Weighted cluster bounds for the spinless model with two repulsions on the diamond chain at n = 1/2

Spinless fermions move on an infinite one-dimensional lattice with sites A, B and C in each cell. Each cell's bonds, with the far end's cell offset in brackets, are of three types:
  α: A–B, A–C, B–A(1), C–A(1), with t = 1, V = 1
  β (farther pairs): B–C, with t = 0, V = 0.25
  γ (farther pairs): A–A(1), with t = 0, V = 0.25
Coordination numbers are 6 for A, and 3 for B and C.

  H = Σ_bonds [−t T_ij + V q_i q_j],

with T_ij = c†_i c_j + h.c. and q_i = n_i − ½. There are n = 1/2 fermions per site, or 3/2 per cell, and e is the ground-state energy per site. How well do clusters of 2 to 14 sites bound e from below?

Bounds are rounded outwards (lower ones down, upper ones up). Unless stated otherwise, gaps and percentages come from the printed numbers.

Single bonds. First write H as a sum of two-site operators h.
  α, 4 per cell (1 = A, 2 = B): h = −T_12 + q_1 q_2. With N = 0 to 2 fermions the lowest levels are 0.25, −1.25 and 0.25.
  β, 1 per cell (1 = B, 2 = C): h = 0.25 q_1 q_2. The levels are 0.0625, −0.0625 and 0.0625.
  γ, 1 per cell (1 = A, 2 = A): the same h as β.
The minima add, so e ≥ [4 × (−1.25) − 0.0625 − 0.0625]/3 ≥ −1.7084.

Upper bounds come from trial states. Uncorrelated sites, filled at random, have energy 0. A Hartree–Fock state in a quadrupled cell (densities that differ by up to 0.53 on equivalent sites) gives e ≤ −0.6784. A matrix-product state of bond dimension 16 gives e ≤ −0.6824. A gap is the distance from a lower bound to −0.6824, relative to the energy 0.6824 gained over the uncorrelated sites.

Anderson's clusters. Averaging a ground state over the lattice's symmetries keeps its energy and gives equivalent terms equal means. The equivalent sites are B ~ C. So if a cluster operator h has the same total coefficient, for each type of term, as one cell of H, then 3e = ⟨h⟩, which is at least the lowest level λ of h over all sectors of particle number. Particle–hole symmetry makes a chemical potential unnecessary. A cluster's means refer to the lowest state of h, or to a mixture if there are several. Several clusters (I, II, …) may share h, and then their λ add. In equal sharing, each of them counts once for every symmetric copy that it has per cell. The table gives the lower bound on e when each total is shared equally, and when the shares are optimized. Sites are named by position, so B1 is site B of cell 1.
row | sites | shape | bonds | largest sector | equal weights | optimized | gap | seconds
(a) | A0 B0 C0; A0 B0 A1 | triangle; triangle | 2α 1β; 2α 1γ | 3 | −1.1178 | −1.1178 | 64% | <0.1
(b) | A0 B0 C0 A1 | complete graph | 4α 1β 1γ | 6 | −0.8450 | −0.8450 | 24% | <0.1
(c) | A0 B0 C0 A1 B1 | four triangles, one dangling site | 5α 1β 1γ | 10 | −0.8814 | −0.8176 | 20% | <0.1
(d) | A0 B0 C0 A1 B1 C1 | five triangles | 6α 2β 1γ | 20 | −0.8255 | −0.7718 | 13% | <0.1
(e) | A0 B0 C0 A1 B1 C1 A2 | eight triangles | 8α 2β 2γ | 35 | −0.7977 | −0.7429 | 8.9% | <0.1
(f) | A0 B0 C0 A1 B1 C1 A2 B2 | eight triangles, one dangling site | 9α 2β 2γ | 70 | −0.8021 | −0.7429 | 8.9% | 0.2
(g) | A0 B0 C0 A1 B1 C1 A2 B2 C2 | nine triangles | 10α 3β 2γ | 126 | −0.7741 | −0.7311 | 7.1% | 0.3
(h) | A0 B0 C0 A1 B1 C1 A2 B2 C2 A3 | twelve triangles | 12α 3β 3γ | 252 | −0.7736 | −0.7246 | 6.2% | 0.3
(i) | A0 B0 C0 A1 B1 C1 A2 B2 C2 A3 B3 C3 | 13 triangles | 14α 4β 3γ | 924 | −0.7541 | −0.7201 | 5.5% | 1
(j) | A0 B0 C0 A1 B1 C1 A2 B2 C2 A3 B3 C3 A4 B4 | 16 triangles, one dangling site | 17α 4β 4γ | 3432 | −0.7579 | −0.7176 | 5.2% | 6
With equal weights (c), (f) and (j) each lose to some smaller cluster. Optimized, (e) with 7 sites beats every equal-weight row.

Number the sites as listed, from 1. Row (c) has bonds α 12 13 24 34 45, β 23, γ 14. Its optimized weights round to
  h = −1.73(T_12 + T_13)/2 − 1.82(T_24 + T_34)/2 − 0.45 T_45 + 0.92(q_1 q_2 + q_1 q_3)/2 + 3.48(q_2 q_4 + q_3 q_4)/2 − 0.4 q_4 q_5 + 0.25 q_2 q_3 + 0.25 q_1 q_4.
With 0, 1, 2, … fermions the lowest levels are about 1.12, −1.94, −2.453, −2.453, −1.94, 1.12. The proved minimum gives e ≥ −2.4526/3 ≥ −0.8176.

Row (d) has bonds α 12 13 24 34 45 46, β 23 56, γ 14. Its optimized weights round to
  h = −0.58(T_12 + T_13)/2 − 2.04(T_24 + T_34)/2 − 1.38(T_45 + T_46)/2 + 0.51(q_1 q_2 + q_1 q_3)/2 + 1.82(q_2 q_4 + q_3 q_4)/2 + 1.67(q_4 q_5 + q_4 q_6)/2 − 0.2 q_2 q_3 + 0.45 q_5 q_6 + 0.25 q_1 q_4.
The levels are about 1.12, −1.96, −2.315, −2.314, −2.315, −1.96, 1.12. The proved minimum gives e ≥ −2.3152/3 ≥ −0.7718.

Row (g) has bonds α 12 13 24 34 45 46 57 67 78 79, β 23 56 89, γ 14 47. In its certificate, h is the sum over rows of the coefficient times the average of the operators.
operators | equal share | mean at equal shares (uncertified) | optimized coefficient, rounded
T_ij on α bonds, total −4:
  T_12, T_13 | 1/5 | 0.62 | −0.04
  T_24, T_34 | 1/5 | 0.31 | −0.7
  T_45, T_46 | 1/5 | 0.53 | −1.36
  T_57, T_67 | 1/5 | 0.32 | −1.29
  T_78, T_79 | 1/5 | 0.59 | −0.61
q_i q_j on α bonds, total 4:
  q_1 q_2, q_1 q_3 | 1/5 | −0.14 | 0.14
  q_2 q_4, q_3 q_4 | 1/5 | −0.08 | 1.06
  q_4 q_5, q_4 q_6 | 1/5 | −0.13 | 1
  q_5 q_7, q_6 q_7 | 1/5 | −0.08 | 0.95
  q_7 q_8, q_7 q_9 | 1/5 | −0.14 | 0.85
q_i q_j on β bonds, total 0.25:
  q_2 q_3 | 1/3 | 0.05 | 0.28
  q_5 q_6 | 1/3 | 0.09 | −0.24
  q_8 q_9 | 1/3 | 0.10 | 0.21
q_i q_j on γ bonds, total 0.25:
  q_1 q_4 | 1/2 | 0.03 | 0.15
  q_4 q_7 | 1/2 | 0.04 | 0.1
The levels are about 1.12, −1.04, −2.148, −2.193, −2.192, −2.192, −2.193, −2.148, −1.04, 1.12. The proved minimum gives e ≥ −2.1934/3 ≥ −0.7312. A separate certificate, not shown, has less rounded coefficients, and its own minimum over all particle numbers gives −0.7311. Equal weights let ⟨T_12⟩ exceed ⟨T_24⟩ by 0.31, and the optimum brings both to about 0.45.

Reweighting (g) gains 0.0430, or 47% of its gap at equal weights. By the unrounded bounds of separate runs, reweighting only T_ij gives 70% of that gain and only q_i q_j gives 59%.

The gap 0.0487 of (g) splits among the terms of H by the difference of their uncertified means:
term | coefficient per site | mean in the bound | in the best trial state | part of the gap
T_ij on α bonds | −4/3 | 0.448 | 0.440 | 0.011
q_i q_j on α bonds | 4/3 | −0.107 | −0.073 | 0.045
q_i q_j on β bonds | 1/12 | 0.070 | 0.011 | −0.005
q_i q_j on γ bonds | 1/12 | 0.035 | 0.012 | −0.002

Result: −0.7176 ≤ e ≤ −0.6824, a gap of 5.2%. The lower bound comes from row (j), by a separate certificate that is not shown.